Sobolev-type inequalities for a quartic potential on the line

(a) A particle on the line has H = −d²/dx² + V with V = 2x⁴ + x²/4 + 9|x| (ħ²/2m = 1). E₀ is its lowest energy. Bound E₀ from below by integrals over the classically allowed region.
(b) As in (a), with V = 2x⁴ + 4x² + 9|x|.
(c) As in (a), with V = 2x⁴ + 9x² + 9|x|.

Bounds are rounded outwards (lower ones down, upper ones up), and integrals are rounded up. Gaps and percentages come from the rounded numbers as printed.

(a) The ground state has no node, so work among even states. By symmetry all formulas are written for x > 0.

On the line, a well −v binds with energy at most κ², where κ^(2p − 1) = Cₚ∫vᵖ, C₁ = 1/2, C₂ = 3/16 and C₃ = 5/36 (Keller's sharp form of Sobolev's inequality). V increases, so with μ = V(R) it is at least μ − v, where v = μ − V on |x| < R and 0 elsewhere.

With x = Rs, μ − V = a(1 − s⁴) + b(1 − s²) + k(1 − s), where a = 2R⁴, b = R²/4 and k = 9R. With Iₚ = ∫vᵖ over (0, R), E₀ ≥ μ − (2CₚIₚ)^(2/(2p − 1)).

I₁ = R(4a/5 + 2b/3 + k/2) = 8R⁵/5 + R³/6 + 9R²/2. At R = 0.5, with each term rounded up, that is at most 0.05 + 0.021 + 1.125 = 1.196, so E₀ ≥ 2·0.5⁴ + (1/4)·0.5² + 9·0.5 − (1.196)² > 3.257.

I₂ = R(32a²/45 + 128ab/105 + 14ak/15 + 8b²/15 + 5bk/6 + k²/3) = 128R⁹/45 + 64R⁷/105 + 84R⁶/5 + R⁵/30 + 15R⁴/8 + 27R³. At R = 0.9, with each term rounded up, that is at most 1.11 + 0.3 + 8.93 + 0.02 + 1.24 + 19.69 = 31.29, so E₀ ≥ 2·0.9⁴ + (1/4)·0.9² + 9·0.9 − ((3/8)·31.29)^(2/3) > 4.451.

I₃ = R(128a³/195 + 1984a²b/1155 + 4a²k/3 + 32ab²/21 + 337abk/140 + 34ak²/35 + 16b³/35 + 11b²k/10 + 9bk²/10 + k³/4) = 1024R¹³/195 + 1984R¹¹/1155 + 48R¹⁰ + 4R⁹/21 + 3033R⁸/280 + 22033R⁷/140 + 99R⁶/160 + 729R⁵/40 + 729R⁴/4. At R = 1.1, with each term rounded up, that is at most 18.2 + 5 + 124.5 + 0.5 + 23.3 + 306.7 + 1.1 + 29.4 + 266.9 = 775.6, so E₀ ≥ 2·1.1⁴ + (1/4)·1.1² + 9·1.1 − ((5/18)·775.6)^(2/5) > 4.553.

Upper bound. The mean energy of any trial state is at least E₀. The state ψ = e^(−a²x²/2) has ⟨xⁿ⁺²⟩/⟨xⁿ⟩ = (n + 1)/(2a²) and ⟨x⟩ = 1/(√π·a), and kinetic energy a²/2. So ⟨H⟩ = a²/2 + 3/(2a⁴) + 1/(8a²) + 9/(√π·a), which has a minimum near a = 1.84, and a = 9/5 gives E₀ ≤ 81/50 + 625/4374 + 25/648 + 5/√π < 4.623.

So 4.553 ≤ E₀ ≤ 4.623, a gap of 1.5% of the zero-point energy. Numerically (uncertified) E₀ ≈ 4.6115. On the same scale the lower bounds 3.257, 4.451 and 4.553 miss it by 29%, 3.5% and 1.3%, and the upper by 0.25%.

(b) With x = Rs, μ − V = a(1 − s⁴) + b(1 − s²) + k(1 − s), where a = 2R⁴, b = 4R² and k = 9R.

I₁ = R(4a/5 + 2b/3 + k/2) = 8R⁵/5 + 8R³/3 + 9R²/2. At R = 0.5, with each term rounded up, that is at most 0.05 + 0.334 + 1.125 = 1.509, so E₀ ≥ 2·0.5⁴ + 4·0.5² + 9·0.5 − (1.509)² > 3.347.

I₂ = R(32a²/45 + 128ab/105 + 14ak/15 + 8b²/15 + 5bk/6 + k²/3) = 128R⁹/45 + 1024R⁷/105 + 84R⁶/5 + 128R⁵/15 + 30R⁴ + 27R³. At R = 0.8, with each term rounded up, that is at most 0.39 + 2.05 + 4.41 + 2.8 + 12.29 + 13.83 = 35.77, so E₀ ≥ 2·0.8⁴ + 4·0.8² + 9·0.8 − ((3/8)·35.77)^(2/3) > 4.933.

I₃ = R(128a³/195 + 1984a²b/1155 + 4a²k/3 + 32ab²/21 + 337abk/140 + 34ak²/35 + 16b³/35 + 11b²k/10 + 9bk²/10 + k³/4) = 1024R¹³/195 + 31744R¹¹/1155 + 48R¹⁰ + 1024R⁹/21 + 6066R⁸/35 + 6532R⁷/35 + 792R⁶/5 + 1458R⁵/5 + 729R⁴/4. At R = 1, with each term rounded up, that is at most 6 + 28 + 48 + 49 + 174 + 187 + 159 + 292 + 183 = 1126, so E₀ ≥ 2 + 4 + 9 − ((5/18)·1126)^(2/5) > 5.043.

Upper bound. The state ψ = e^(−a²x²/2) has ⟨xⁿ⁺²⟩/⟨xⁿ⟩ = (n + 1)/(2a²) and ⟨x⟩ = 1/(√π·a), and kinetic energy a²/2. So ⟨H⟩ = a²/2 + 3/(2a⁴) + 2/a² + 9/(√π·a), which has a minimum near a = 1.99, and a = 2 gives E₀ ≤ 2 + 3/32 + 1/2 + 9/(2√π) = 83/32 + 9/(2√π) < 5.133.

So 5.043 ≤ E₀ ≤ 5.133, a gap of 1.8% of the zero-point energy. Numerically (uncertified) E₀ ≈ 5.1251. On the same scale the lower bounds 3.347, 4.933 and 5.043 miss it by 35%, 3.7% and 1.6%, and the upper by 0.15%.

(c) With x = Rs, μ − V = a(1 − s⁴) + b(1 − s²) + k(1 − s), where a = 2R⁴, b = 9R² and k = 9R.

I₁ = R(4a/5 + 2b/3 + k/2) = 8R⁵/5 + 6R³ + 9R²/2. At R = 0.4, with each term rounded up, that is at most 0.017 + 0.384 + 0.72 = 1.121, so E₀ ≥ 2·0.4⁴ + 9·0.4² + 9·0.4 − (1.121)² > 3.834.

I₂ = R(32a²/45 + 128ab/105 + 14ak/15 + 8b²/15 + 5bk/6 + k²/3) = 128R⁹/45 + 768R⁷/35 + 84R⁶/5 + 216R⁵/5 + 135R⁴/2 + 27R³. At R = 0.7, with each term rounded up, that is at most 0.12 + 1.81 + 1.98 + 7.27 + 16.21 + 9.27 = 36.66, so E₀ ≥ 2·0.7⁴ + 9·0.7² + 9·0.7 − ((3/8)·36.66)^(2/3) > 5.451.

I₃ = R(128a³/195 + 1984a²b/1155 + 4a²k/3 + 32ab²/21 + 337abk/140 + 34ak²/35 + 16b³/35 + 11b²k/10 + 9bk²/10 + k³/4) = 1024R¹³/195 + 23808R¹¹/385 + 48R¹⁰ + 1728R⁹/7 + 27297R⁸/70 + 17172R⁷/35 + 8019R⁶/10 + 6561R⁵/10 + 729R⁴/4. At R = 0.9, with each term rounded up, that is at most 2 + 20 + 17 + 96 + 168 + 235 + 427 + 388 + 120 = 1473, so E₀ ≥ 2·0.9⁴ + 9·0.9² + 9·0.9 − ((5/18)·1473)^(2/5) > 5.616.

Upper bound. The state ψ = e^(−a²x²/2) has ⟨xⁿ⁺²⟩/⟨xⁿ⟩ = (n + 1)/(2a²) and ⟨x⟩ = 1/(√π·a), and kinetic energy a²/2. So ⟨H⟩ = a²/2 + 3/(2a⁴) + 9/(2a²) + 9/(√π·a), which has a minimum near a = 2.15, and a = 13/6 gives E₀ ≤ 169/72 + 1944/28561 + 162/169 + 54/(13√π) < 5.718.

So 5.616 ≤ E₀ ≤ 5.718, a gap of 1.8% of the zero-point energy. Numerically (uncertified) E₀ ≈ 5.7107. On the same scale the lower bounds 3.834, 5.451 and 5.616 miss it by 33%, 4.5% and 1.7%, and the upper by 0.13%.